Ground-state bootstrap of a pair of double wells

On the whole of ℝ², with ħ = 1, H = ½(p_x² + p_y²) + V and
  V = −2(x² + y²) + (x⁴ + y⁴) + 0.5(x − y)⁴.
Bound the ground energy E₀ on both sides.

Bounds, including derived ones, are rounded outwards (lower ones down, upper ones up). Widths and growth factors come from the printed numbers, and keep two significant digits.

Expanded, V = 1.5x⁴ − 2x³y + 3x²y² − 2xy³ + 1.5y⁴ − 2x² − 2y². The ground state is invariant under (x, y) → (−x, −y) and (x, y) → (y, x). The partial derivatives of V are
  V_x = 6x³ − 6x²y + 6xy² − 2y³ − 4x
  V_y = −2x³ + 6x²y − 6xy² + 6y³ − 4y
Stationarity, ⟨[H, O]⟩ = 0, gives
  O = xp_x: ⟨p_x²⟩ = 6⟨x⁴⟩ − 6⟨x³y⟩ + 6⟨x²y²⟩ − 2⟨xy³⟩ − 4⟨x²⟩
So E₀ = ⟨ε⟩, with ε = 4.5x⁴ − 6x³y + 9x²y² − 6xy³ + 4.5y⁴ − 4x² − 4y².

Every state has ⟨O†O⟩ ≥ 0, and the ground state also has ⟨O†[H, O]⟩ ≥ 0, as O cannot lower its energy. For O = ∂_x + W, with a polynomial W, these are ⟨P⟩ ≥ 0 and ⟨N⟩ ≥ 0, where
  P = xV_x + W² − W_x, N = ½V_xx − 2WV_x + 0.5|∇W|², and likewise in the other variables.

From below:
  O = ∂_x + 1.3x − y: P₁ = 6x⁴ − 6x³y + 6x²y² − 2xy³ − 2.31x² − 2.6xy + y² − 1.3
  O = ∂_y − x + 1.3y: P₂ = −2x³y + 6x²y² − 6xy³ + 6y⁴ + x² − 2.6xy − 2.31y² − 1.3
  ε − 0.5P₁ − 0.5P₂ = 1.5x⁴ − 2x³y + 3x²y² − 2xy³ + 1.5y⁴ − 3.345x² + 2.6xy − 3.345y² + 1.3
This equals −0.9 + vᵀGv, where the positive pivots of G's Gaussian elimination show that it is a sum of squares:
  v = (y², xy, x², 1), G = [1.5, −1, 1.1, −1.6725; −1, 0.8, −1, 1.3; 1.1, −1, 1.5, −1.6725; −1.6725, 1.3, −1.6725, 2.2], pivots ≈ 1.5, 0.13, 0.16, 0.042
Hence E₀ ≥ −0.9.

From above:
  O = ∂_x + 2.7x − 0.3y: N₃ = −32.4x⁴ + 36x³y − 36x²y² + 14.4xy³ − 1.2y⁴ + 30.6x² − 8.4xy + 3y² + 1.69
  O = ∂_y − 0.3x + 2.7y: N₄ = −1.2x⁴ + 14.4x³y − 36x²y² + 36xy³ − 32.4y⁴ + 3x² − 8.4xy + 30.6y² + 1.69
  −ε − 0.16N₃ − 0.16N₄ = 0.876x⁴ − 2.064x³y + 2.52x²y² − 2.064xy³ + 0.876y⁴ − 1.376x² + 2.688xy − 1.376y² − 0.5408
This equals −1.46 + vᵀGv:
  v = (y², xy, x², 1), G = [0.876, −1.032, 0.2, −0.688; −1.032, 2.12, −1.032, 1.344; 0.2, −1.032, 0.876, −0.688; −0.688, 1.344, −0.688, 0.9192], pivots ≈ 0.88, 0.90, 0.13, 0.035
Hence E₀ ≤ 1.46.

Give weight 1 to x and y and weight 2 to each momentum. Both conditions, for all O up to a total weight, and stationarity, for products of two such O, form a semidefinite program in the moments. Its least and greatest ⟨H⟩ bound E₀, and its duals are checked exactly. The width between the bounds is relative to the zero-point energy, E₀ − min V ≈ 2.25.

constraints | free moments | lower | upper | width | seconds
⟨V⟩ with position moments only | 5 | −2.0001 | none | — | 0.03
weight 2, without ⟨O†[H, O]⟩ ≥ 0 | 5 | −0.81 | none | — | 0.03
weight 2 (8 operators) | 5 | −0.81 | 1.10 | 0.85 | 0.07
weight 3 (16 operators) | 10 | 0.208 | 0.56 | 0.16 | 0.1
weight 4 (30 operators) | 16 | 0.24584 | 0.326 | 0.036 | 0.2
weight 5 (50 operators) | 25 | 0.2464194 | 0.24663 | 9.4×10⁻⁵ | 0.4
weight 6 (80 operators) | 35 | 0.24642526 | 0.24642575 | 2.2×10⁻⁷ | 1

Trial states give E₀ ≤ 0.52 (Hartree product) and E₀ ≤ 0.24642531 (44 oscillator states a variable). The bootstrap's upper bound passes the first at weight 4.

With constraints left out at weight 5, each bound's distance from the opposite end of the best interval, [0.24642526, 0.24642531], grows by the factor in brackets:

restriction | lower | upper
no product of two momenta | 0.24585 (×97) | 0.320 (×360)
no O above weight 2 mixes variables | 0.216 (×5100) | 0.44 (×950)
⟨O†O⟩ only without momenta | 0.24620 (×38) | 0.263 (×81)
⟨O†[H, O]⟩ ≥ 0 only to weight 4, stationarity kept | 0.24584 (×99) | 0.326 (×390)
⟨O†O⟩ only to weight 4 | 0.246340 (×14) | 0.260 (×66)

The same constraints bound other means. The further columns are uncertified.

mean of | certified at weight 5 | a loose optimum at weight 2, without ⟨O†[H, O]⟩ ≥ 0 | Hartree product state
x² | [0.53129, 0.53143] | 0.89 | 0.58
xy | [0.31990, 0.32006] | 0.67 | 0.35
x⁴ | [0.62578, 0.62602] | 0.85 | 0.70
p_x² | [0.87268, 0.87299] | 0.65 | 1.12

The covariance of x and y is in [0.31990, 0.32006], so they are correlated. The variance of x is at least 0.531, so the dipole sum rule makes its polarizability at least 4 × 0.531² ≥ 1.127. The harmonic approximation min V + ½Σω, with min V ≈ −2 and ω ≈ 2.83, 2.83, gives 0.83, which is provably too high.